A donor in a prolate valley and a magnetic field

The masses along x, y and z are 1, 1 and 5. In effective atomic units H = ½(p_x + A_x)² + ½(p_y + A_y)² + 0.1p_z² − 1/r, with A = 0.025(−y, x, 0) for a field B = 0.05. Enclose E, the lowest level with L_z = m = −2 and odd parity under z → −z, in the 3D continuum.

Bounds are rounded outwards (lower ones down, upper ones up), and each ε up to which W ≥ 0 is proved is rounded down. Gaps and percentages come from the printed numbers.

Without the attraction the spectrum starts at E₀ = 0.025, the lowest Landau level.

Lowering every inverse mass to 0.2 and dropping the harmonic term leaves a Coulomb level with n = 4, so E ≥ −1/(2·0.2·4²) − 0.05 ≥ −0.20625. The kinetic energy contains 0.1(p_x² + p_y² + p_z²) and 0.4(p_x² + p_y²). Each can take part of the charge, as a Coulomb problem in 3 and 2 dimensions with n ≥ 4 and 5/2. Shares in the ratio 3.2 : 5 give E ≥ −1/16.4 − 0.05 ≥ −0.11098. From above, the trial function r³ e^(−λr) with nℓ = 4f has ⟨H⟩ = (11/30)λ² − 0.25λ − 0.05 + 0.0046875/λ², and λ = 0.47 gives E ≤ −0.06528.

To prove E ≥ ε, show that H − ε has no negative eigenvalue. For a share t of the kinetic energy, write H − ε = [t(p² + λ²)/2 − 1/r] + W. The bracket is diagonal in the Sturmians, which are Coulomb functions with the common exponent λ and ⟨1/r⟩ = 1. Its entries are tλn − 1, with n = radial nodes + ℓ + 1, so only the first few are negative. W is a sum of squares ‖Xψ‖². Projecting each Xψ on a few Sturmians can only lower it, and leaves a finite matrix (Bazley–Fox).

Take t = 0.2, λ = 0.95 and ε = −0.08026, so that W = 0.4|p_x − ip_y − 0.025i(x − iy)|² + 0.0000625(x² + y²) + 0.00001 in this sector, where |X|² means X†X. Drop the last term, which is positive. Let c₁ to c₈ be ψ's coefficients on (nℓ) = 4f, 5f, 6f, 6h, 7f, 7h, 8f, 8h. The bracket is nonnegative on all others, and on these it gives
  −0.24c₁² − 0.05c₂² + 0.14c₃² + 0.14c₄² + 0.33c₅² + 0.33c₆² + 0.52c₇² + 0.52c₈².
Projected on n ≤ 6, the term in |p_x − ip_y − 0.025i(x − iy)|² adds
  0.7598(c₁ + 0.4789c₂ − 0.1790c₃ + 0.4766c₄ − 0.1321c₅ + 0.1517c₆ + 0.009152c₇ − 0.009949c₈)²
  + 0.5900(c₂ + 0.3074c₃ − 0.09047c₄ − 0.4758c₅ + 0.5590c₆ + 0.02967c₇ − 0.03226c₈)².
The term in x² + y² adds
  0.004374(c₁ − (3√2/4)c₂ + (1/2)c₃ − (√5/5)c₄ − (√30/60)c₅ + (√15/30)c₆)²
  + 0.006014(c₂ − √2 c₃ + (4√10/55)c₄ + (√15/5)c₅ − (√30/11)c₆ − 0.1557c₇ + 0.1693c₈)²
  + 0.003124(c₃ − 1.351c₅ + (2√330/75)c₇)²
  + 0.003579(c₄ − (41√3/90)c₆ + (√78/45)c₈)²
  + 9.622e-4(c₅ − (2√11/11)c₇)²
  + 0.002464(c₆ − (√26/13)c₈)².
The sum has the diagonal 0.524, 0.725, 0.236, 0.322, 0.487, 0.538, 0.522, 0.521. Eliminating c₈ down to c₁ gives the pivots 0.521, 0.522, 0.537, 0.430, 0.321, 0.192, 0.317, 0.0085. With no negative pivots, E ≥ −0.08026.

Now every square is projected on n ≤ N + 1. The upper bound is Rayleigh–Ritz's on n ≤ N, with its own λ, and both are checked in interval arithmetic.
N | functions | λ | t | lower | upper | gap/binding | seconds, given λ
4 | 1 | 0.95 | 0.2 | −0.089 | −0.0651 | 0.25 | 0.1
5 | 2 | 0.85 | 0.2 | −0.0794 | −0.0659 | 0.14 | 0.1
6 | 4 | 0.85 | 0.2 | −0.07169 | −0.07000 | 0.018 | 0.06
8 | 9 | 0.85 | 0.2 | −0.070947 | −0.07070 | 0.0026 | 0.06
10 | 16 | 1 | 0.16 | −0.0709010 | −0.070885 | 1.7e-4 | 0.06
13 | 30 | 1 | 0.16 | −0.07089701 | −0.07089582 | 1.2e-5 | 0.06
17 | 56 | 1.2 | 0.12 | −0.070896751 | −0.070896739 | 1.3e-7 | 0.07
The binding energy obeys 0.095896739 ≤ E₀ − E ≤ 0.095896751, and relative gaps use its lower end. The earlier lower bounds fall short of the best upper one by 141% (heaviest mass), 42% (split charge) and 9.8% (the worked projection).

At N = 13 and ε = −0.07089701, W = 0.42|p_x − ip_y − 0.025i(x − iy)|² + 0.00005(x² + y²) + 0.02p_z² + 0.00389701. Without the term in |p_x − ip_y − 0.025i(x − iy)|², the bound is −0.168; without x² + y², the bound is −0.0744; without p_z², the bound is −0.0741.

Keeping only the lowest angular momenta (up to max ℓ + 1 in the projections), at N = 13 and the same λ, with t searched afresh:
max ℓ | its weight in ψ at N = 17 (uncertified) | lower | upper
3 | 0.8888 | −0.0806 | −0.0662
5 | 0.1019 | −0.07139 | −0.07017
7 | 0.0086 | −0.070931 | −0.070808
9 | 6.6e-4 | −0.0708994 | −0.0708877

At N = 13 and λ = 1, a small t leaves more Sturmians with tλn < 1, and a large t makes W ≥ 0 fail sooner:
t | 1/(tλ) | W ≥ 0 is proved up to ε = | lower
0.02 | 50.0 | 0.01350 | none found
0.04 | 25.0 | 0.00200 | none found
0.09 | 11.1 | −0.02675 | −0.07089716
0.16 | 6.25 | −0.06700 | −0.07089701
0.17 | 5.88 | −0.07275 | −0.07276

The best Ritz function's moments (uncertified), with the first trial's in brackets, are ⟨1/r⟩ ≈ 0.126 (0.117), ⟨x² + y²⟩ ≈ 67.1 (67.9), ⟨z²⟩ ≈ 16.4 (34.0), ⟨p_x² + p_y²⟩ ≈ 0.139 (0.147) and ⟨p_z²⟩ ≈ 0.143 (0.0736).

Other levels, bounded the same way:
sector | level | lower | upper | level − E ≥ | ≤
m = 0, even in z | 1 | −0.790748 | −0.790733 | −0.719852 | −0.719836
m = 0, odd in z | 1 | −0.292088 | −0.292086 | −0.221192 | −0.221189
m = −1, even in z | 1 | −0.181165 | −0.181145 | −0.110269 | −0.110248

Varying B:
B | E₀ | binding at least | at most
0.015 | 0.0075 | 0.066923 | 0.066928
0.035 | 0.0175 | 0.085138 | 0.085140
0.05 | 0.025 | 0.095896 | 0.095897
0.07 | 0.035 | 0.107994 | 0.107996